Casimir bounds for Mn₉Fe₆ as a triangle between two hexagons

Sites 1, 3, 5, 7, 9, 11 are Fe³⁺ (s = 5/2); sites 2, 4, 6, 8, 10, 12, 13, 14, 15 are Mn³⁺ (s = 2). H = Σ J Sᵢ·Sⱼ over 24 bonds (model values, cm⁻¹):
J = 20 on the path 1–2–…–6, the path 7–8–…–12, 1–3, 1–5, 1–6, 2–13, 3–5, 4–14, 6–15, 7–9, 7–11, 7–12, 8–13, 9–11, 10–14, 12–15
Bound E₀, the lowest of its 9.1×10¹⁰ energies, by splitting H into solvable pieces.

Bounds are rounded outwards (lower ones down, upper ones up). Gaps, the slack and its shares come from the printed numbers.

If H is a sum of pieces, E₀ is at least the sum of their lowest eigenvalues. S(A) sums the spins on the sites A, so S(A)² = Σ s(s+1) + 2Σ Sᵢ·Sⱼ. Two such spins of sizes a and b, coupled to c (written a ⊗ b → c), have S(A)·S(B) = [c(c+1) − a(a+1) − b(b+1)]/2. Images are under the 12 symmetries generated by (2 6)(3 5)(8 12)(9 11)(13 15), (1 3)(4 6)(7 9)(10 12)(14 15) and (1 7)(2 8)(3 9)(4 10)(5 11)(6 12).

Minimizing each bond, E₀ ≥ −12×20×2×(5/2 + 1) − 6×20×(5/2)×(5/2 + 1) − 6×20×2×(2 + 1) = −3450. That would need S₁·S(2,3,5,6) = −2×7 − 2×8.75 = −31.5, below its minimum −25.

A star is a site with some of its neighbours. A linear program shares the couplings among stars:
  10 S₁·S(2,3,5,6) ≥ −10×(5/2)×(9 + 1) = −250 [6 images]
  10 S₂·S(1,3,13) ≥ −10×2×(7 + 1) = −160 [6 images]
  10 S₁₃·S(2,8) ≥ −10×2×(4 + 1) = −100; likewise S₁₄·S(4,10) and S₁₅·S(6,12)
Pairs in several pieces get their full J: 2×10 = 20 on 1–2, 1–3, 2–13 (and pairs equivalent by symmetry). So E₀ ≥ −6×250 − 6×160 − 3×100 = −2760. No weights do better: ⟨Sᵢ·Sⱼ⟩ = −5.5 on 1–2, 1–6, 2–3, 3–4, 4–5, 5–6, 7–8, 7–12, 8–9, 9–10, 10–11, 11–12; −7 on 1–3, 1–5, 3–5, 7–9, 7–11, 9–11; −5 on 2–13, 4–14, 6–15, 8–13, 10–14, 12–15 obeys all such inequalities at this energy. But it makes S(1,3,5)² = 26.25 + 2×(−3×7) = −15.75, below its minimum 0.75.

Adding triangles:
  10 S(1,2,3)² ≥ 0; likewise S(1,5,6)², S(3,4,5)², S(7,8,9)², S(7,11,12)² and S(9,10,11)²
  20 S₁₃·S(2,8) ≥ −20×2×(4 + 1) = −200; likewise S₁₄·S(4,10) and S₁₅·S(6,12)
Subtract the squares' s(s+1) terms, 120×8.75 + 60×6 = 1410. So E₀ ≥ −3×200 − 1410 = −2010. Bicliques such as S(1,3)·S(2,5) gain nothing.

S(A)², S(B)² and S(A)·S(B) commute, so mixed pieces are solvable too, bonded or not:
  9.6 S₁·S(2,3,5,6) + 2.4 S(2,3,5,6)² is least at 5/2 ⊗ 5 → 5/2: 9.6×(−15) + 2.4×30 = −72 [6 images]
  −4.8 S(1,2)·S(4,5) + 2 S(1,2)² + 2 S(4,5)² is least at 9/2 ⊗ 9/2 → 9: −4.8×20.25 + 2×24.75 + 2×24.75 = 1.8 [6 images]
  1.2 S₂·S(1,3,13) + 0.2 S(1,3,13)² is least at 2 ⊗ 6 → 4: 1.2×(−14) + 0.2×42 = −8.4 [6 images]
  −0.4 S₁₃·S(1,2,3) + 0.2 S(1,2,3)² is least at 2 ⊗ 2 → 4: −0.4×4 + 0.2×6 = −0.4 [6 images]
  19.2 S₁₃·S(2,8) ≥ −19.2×2×(4 + 1) = −192; likewise S₁₄·S(4,10) and S₁₅·S(6,12)
Pairs in several pieces get their full J: 9.6 + 4.8 + 4 + 1.2 + 0.4 = 20 on 1–2; 2×9.6 + 4.8 + 2×0.4 − 4.8 = 20 on 1–3; 2×4.8 − 2×4.8 = 0 on 1–4; 0.4 − 0.4 = 0 on 1–13; 4.8 − 4.8 = 0 on 2–4; 19.2 + 1.2 − 0.4 = 20 on 2–13 (and pairs equivalent by symmetry). Subtract the squares' s(s+1) terms, 57.6×8.75 + 55.2×6 = 835.2. So E₀ ≥ −6×72 + 6×1.8 − 6×8.4 − 6×0.4 − 3×192 − 835.2 = −1885.2.

Any state's mean energy bounds E₀ from above. A collinear state with 2, 3, 4, 6, 7, 8, 10, 12 down frustrates 1–5, 2–3, 3–4, 7–8, 7–12, 9–11 and gives −4×125 − 8×100 − 6×80 + 4×100 + 2×125 = −1130. In a coupled state Sᵢ acts as gᵢS(A) (projection theorem), with g = 1 at first. Joining A to B adds the energy K times the product S(A)·S(B), where K = Σ J gᵢgⱼ over the bonds between them:
  Align S(1,7) to 5: g = 1/2.
  Align S(2,8) to 4: g = 1/2.
  Align S(3,9) to 5: g = 1/2.
  Align S(4,10) to 4: g = 1/2.
  Align S(5,11) to 5: g = 1/2.
  Align S(6,12) to 4: g = 1/2.
  S(6,12) with S₁₅, 4 ⊗ 2 → 2: product (6 − 20 − 6)/2 = −10, K = 2×20×(1/2) = 20, energy −200; g scales by (20 − 10)/6 = 5/3 and −2/3.
  S(3,9) with S(6,12,15), 5 ⊗ 2 → 7: product (56 − 30 − 6)/2 = 10, K = 0, energy 0; g scales by (30 + 10)/56 = 5/7 and 2/7.
  S(4,10) with S₁₄, 4 ⊗ 2 → 2: product (6 − 20 − 6)/2 = −10, K = 2×20×(1/2) = 20, energy −200; g scales by (20 − 10)/6 = 5/3 and −2/3.
  S(1,7) with S(4,10,14), 5 ⊗ 2 → 7: product (56 − 30 − 6)/2 = 10, K = 0, energy 0; g scales by (30 + 10)/56 = 5/7 and 2/7.
  S(1,4,7,10,14) with S(3,6,9,12,15), 7 ⊗ 7 → 7: product (56 − 56 − 56)/2 = −28, K = 2×20×(5/14)×(5/14) + 4×20×(5/21)×(5/14) = 250/21, energy −1000/3; g scales by 1/2 and 1/2.
  S(1,3,4,6,7,9,10,12,14,15) with S(5,11), 7 ⊗ 5 → 2: product (6 − 56 − 30)/2 = −40, K = 4×20×(5/28)×(1/2) + 4×20×(5/42)×(1/2) = 250/21, energy −10000/21; g scales by (56 − 40)/6 = 8/3 and −5/3.
  S(2,8) with S₁₃, 4 ⊗ 2 → 2: product (6 − 20 − 6)/2 = −10, K = 2×20×(1/2) = 20, energy −200; g scales by (20 − 10)/6 = 5/3 and −2/3.
  S(1,3…7,9,10,11,12,14,15) with S(2,8,13), 2 ⊗ 2 → 0: product (0 − 6 − 6)/2 = −6, K = 4×20×(10/21)×(5/6) = 2000/63, energy −4000/21.
So E₀ ≤ −3×200 − 1000/3 − 10000/21 − 4000/21 = −1600, with S = 0.

method | certified E₀ | relative gap to −1720.0
24 bonds | ≥ −3450.0 | 101%
+ 93 stars | ≥ −2760.0 | 60%
+ 8 triangles | ≥ −2010.0 | 17%
+ 6 bicliques | ≥ −2010.0 | 17%
27 pieces as above | ≥ −1885.2 | 9.6%
SDP, ⟨O†O⟩ ≥ 0 for O linear in the spins (15 moments, <0.1 s) | ≥ −2114.5 | 23%
SDP, O quadratic (547 moments, 0.6 s) | ≥ −1753.2 | 1.9%
collinear | ≤ −1130.0 | 34%
coupled | ≤ −1600.0 | 7.0%
matrix-product state (80 multiplets kept, S = 0, 3 s) | ≤ −1720.0 | 0

Uncertified ⟨Sᵢ·Sⱼ⟩, averaged over images, in the matrix-product state (coupled state in brackets): −2.99 (−2.38) on 1–2, −3.64 (−3.57) on 1–3, −4.72 (−5.00) on 2–13. The last split's slack, −1720 + 1885.2 = 165.2, divides among its pieces by how far their means in that state (from unrounded correlations) exceed their minima:
piece | mean | minimum | share with images
−4.8 S(1,2)·S(4,5) + 2 S(1,2)² + 2 S(4,5)² | 17.1 | 1.8 | 56%
19.2 S₁₃·S(2,8) | −181.4 | −192 | 19%
9.6 S₁·S(2,3,5,6) + 2.4 S(2,3,5,6)² | −67.0 | −72 | 18%
−0.4 S₁₃·S(1,2,3) + 0.2 S(1,2,3)² | 0.9 | −0.4 | 5%
1.2 S₂·S(1,3,13) + 0.2 S(1,3,13)² | −7.78 | −8.4 | 2%